Weighted clusters for the spin-1/2 XY model on the frustrated bilayer dice lattice, J = (1, 1, 1, 1), Δ = 0

Spins 1/2 sit on the infinite frustrated bilayer dice lattice. Its 2D cell has six sites (A1, A2, B1 to B4), and B1(−1,0) is B1 shifted by (−1,0) cells. Each cell's 27 bonds form four symmetry classes:
class 1, J₁ = 1: A1–B1, A1–B1(−1,0), A1–B1(−1,1), A1–B2, A1–B2(−1,0), A1–B2(0,−1), A2–B3, A2–B3(−1,0), A2–B3(0,−1), A2–B4, A2–B4(−1,0), A2–B4(−1,1) (in a layer, making separate nets)
class 2, J₂ = 1: B1–B4, B2–B3 (rungs, making dimers)
class 3, J₃ = 1: A1–A2 (rungs, making dimers)
class 4, J₄ = 1: A1–B3, A1–B3(−1,0), A1–B3(0,−1), A1–B4, A1–B4(−1,0), A1–B4(−1,1), A2–B1, A2–B1(−1,0), A2–B1(−1,1), A2–B2, A2–B2(−1,0), A2–B2(0,−1) (diagonals between the layers, making separate nets)
H = Σ J (SˣᵢSˣⱼ + SʸᵢSʸⱼ + Δ SᶻᵢSᶻⱼ) counts each bond once, with Δ = 0 and ħ = 1. Bound the ground-state energy per site, e.

Bounds are rounded outwards (lower ones down, upper ones up). Gaps and percentages come from the printed numbers.

Let t₁, t₂, t₃, t₄ be the means of ⟨SˣSˣ + SʸSʸ⟩ over each class and z₁, z₂, z₃, z₄ those of ⟨SᶻSᶻ⟩ over each class. Then e = 2t₁ + (1/3)t₂ + (1/6)t₃ + 2t₄. One bond splits by its total Sᶻ, with levels −0.5, 0.5, 0. Term by term, e ≥ −(9/2) × 0.5 = −2.2500.

Any state bounds e from above. These repeat a unit along the given cell vectors, perhaps with commuting or disjoint gates on top, so that interval arithmetic can evaluate them on the infinite lattice.
optimized unit | repeated by | e ≤
six unentangled spins | (1,0) (0,1) | −0.875 + 10⁻⁶
six spins with 27 commuting gates exp(−iθSᶻSᶻ), one a bond, in local axes | (1,0) (0,1) | −0.9091
one 16-site and one 2-site cluster | (1,1) (1,−2) | −0.8971
one 16-site and one 2-site cluster joined by four 4-site gates | (1,1) (1,−2) | −0.9033

For Anderson's cluster bound, spread one cell's total couplings, 12 for t₁, 2 for t₂, 1 for t₃, 12 for t₄, 0 for z₁, 0 for z₂, 0 for z₃ and 0 for z₄, over the matching terms in a cluster, to make an operator W. Averaged over its symmetry copies, ⟨W⟩ = 6e in the ground state, so e ≥ λ/6 for its lowest eigenvalue λ. The weights can be tuned, and other terms added with weights that cancel over equivalent places, since neither changes that average. These are six of 48 clusters tried with tuned weights, each the best trade-off of bound and simplicity in its size range, except III, picked as a weaker contrast:
I, a class-3 bond with four of its twelve neighbours: A1, A2, B2, B2(0,−1), B3, B3(0,−1)
II, a tetrahedron with four of its 14 neighbours: A1, A2, B2, B3, B2(−1,0), B2(0,−1), B3(−1,0), B3(0,−1)
III, a class-2 bond with its six neighbours: B1, B4, A1, A2, A1(1,0), A2(1,0), A1(1,−1), A2(1,−1)
IV, a class-3 bond with eight of its twelve neighbours: A1, A2, B2, B2(0,−1), B3, B3(0,−1), B1(−1,0), B1(−1,1), B4(−1,0), B4(−1,1)
V, a class-3 bond with ten of its twelve neighbours: A1, A2, B2, B2(0,−1), B3, B3(0,−1), B1(−1,0), B1(−1,1), B4(−1,0), B4(−1,1), B1, B2(−1,0)
VI, a class-3 bond with its twelve neighbours: A1, A2, B1, B2, B3, B4, B1(−1,0), B2(−1,0), B2(0,−1), B3(−1,0), B3(0,−1), B4(−1,0), B1(−1,1), B4(−1,1)

The table has certified lower bounds on e, with the number of free weights in brackets. The gap is from a row's best bound to the best trial state's energy, relative to that energy's magnitude, 0.9091.
cluster | sites | bonds by class | equal weights | tuned weights | added pair terms | added four-site terms | gap | seconds
I | 6 | 4+2+1+4 | −1.0896 | none free | none free | none free | 20% | 0.2
II | 8 | 6+3+1+6 | −1.0233 | none free | none free | none free | 13% | 0.2
III | 8 | 6+1+3+6 | −1.0283 | none free | none free | none free | 13% | 0.3
IV | 10 | 8+4+1+8 | −0.9887 | none free | none free | none free | 8.8% | 0.7
V | 12 | 10+4+1+10 | −0.9685 | −0.9677 (8) | −0.9663 (24) | not run | 6.3% | 2
VI | 14 | 12+6+1+12 | −0.9534 | none free | none free | not run | 4.9% | 1

Number the sites of V from 1 to 12. Each row's terms share its weight evenly.
for | terms | equal weight | mean in a ground state of that W | tuned weight
t₁ | 1–3, 1–4, 1–7, 1–8 | 4.8 | −0.272 | 5.9
t₁ | 1–11, 1–12 | 2.4 | −0.273 | 0.2
t₁ | 2–5, 2–6, 2–9, 2–10 | 4.8 | −0.272 | 5.9
t₂ | 3–5, 4–6, 7–9, 8–10 | 2 | 0.245 | 2
t₃ | 1–2 | 1 | 0.240 | 1
t₄ | 1–5, 1–6, 1–9, 1–10 | 4.8 | −0.272 | 5.9
t₄ | 2–3, 2–4, 2–7, 2–8 | 4.8 | −0.272 | 5.9
t₄ | 2–11, 2–12 | 2.4 | −0.273 | 0.2
z₁ | 1–3, 1–4, 1–7, 1–8 | 0 | −0.026 | −1
z₁ | 1–11, 1–12 | 0 | −0.025 | 1.9
z₁ | 2–5, 2–6, 2–9, 2–10 | 0 | −0.026 | −0.9
z₂ | 3–5, 4–6, 7–9, 8–10 | 0 | 0.005 | 0
z₃ | 1–2 | 0 | 0.010 | 0
z₄ | 1–5, 1–6, 1–9, 1–10 | 0 | −0.026 | −1
z₄ | 2–3, 2–4, 2–7, 2–8 | 0 | −0.026 | −0.9
z₄ | 2–11, 2–12 | 0 | −0.025 | 1.9
For total Sᶻ = 0, 1, 2, 3, 4, W's lowest levels are −5.8058, −5.7980, −5.6053, −5.1331, −4.2588, and no other sector goes below the least of them. With these rounded weights, interval Cholesky factorization proves W ≥ −5.8058, so e ≥ −0.9677.

The best lower bound is the table's entry for VI with equal weights, whose certificate isn't printed. So −0.9534 ≤ e ≤ −0.9091, which is 0.0341 to 0.0784 below the unentangled state's −0.875.
uncertified mean | optimum of cluster VI | best trial state | difference × coefficient in e
t₁ | −0.2689 | −0.2568 | 0.0242
t₂ | 0.2467 | 0.2343 | −0.0041
t₃ | 0.2401 | 0.2400 | −0.00002
t₄ | −0.2689 | −0.2568 | 0.0242
z₁ | −0.0217 | −0.0161 | 0.0000
z₂ | 0.0033 | 0.0157 | 0.0000
z₃ | 0.0099 | 0.0100 | 0.0000
z₄ | −0.0217 | −0.0161 | 0.0000
The last column adds up to 0.0443, which is cluster VI's gap.

Retuning cluster V, without added terms, at other values of Δ gives these bounds, beside some of its uncertified means:
Δ | e ≥ | z₁ | z₂ | z₃ | z₄
−0.6 | −0.9082 | −0.03 | 0.01 | 0.002 | −0.03
−0.4 | −0.9276 | −0.03 | 0.01 | 0.005 | −0.03
−0.2 | −0.9474 | −0.03 | 0.005 | 0.01 | −0.03
0.2 | −0.9883 | −0.03 | −0.004 | 0.01 | −0.03
0.4 | −1.0094 | −0.03 | −0.01 | 0.02 | −0.03
0.8 | −1.0528 | −0.03 | −0.02 | 0.02 | −0.03
Used as a trial state at another Δ, the original ground state has energy e + (2z₁ + (1/3)z₂ + (1/6)z₃ + 2z₄)(Δ), which can't be below that row's bound. Since e ≤ −0.9091, Δ = 0.8 gives 2z₁ + (1/3)z₂ + (1/6)z₃ + 2z₄ ≥ (−1.0528 + 0.9091)/0.8 ≥ −0.180 and Δ = −0.6 gives 2z₁ + (1/3)z₂ + (1/6)z₃ + 2z₄ ≤ (−0.9082 + 0.9091)/(−0.6) ≤ −0.001.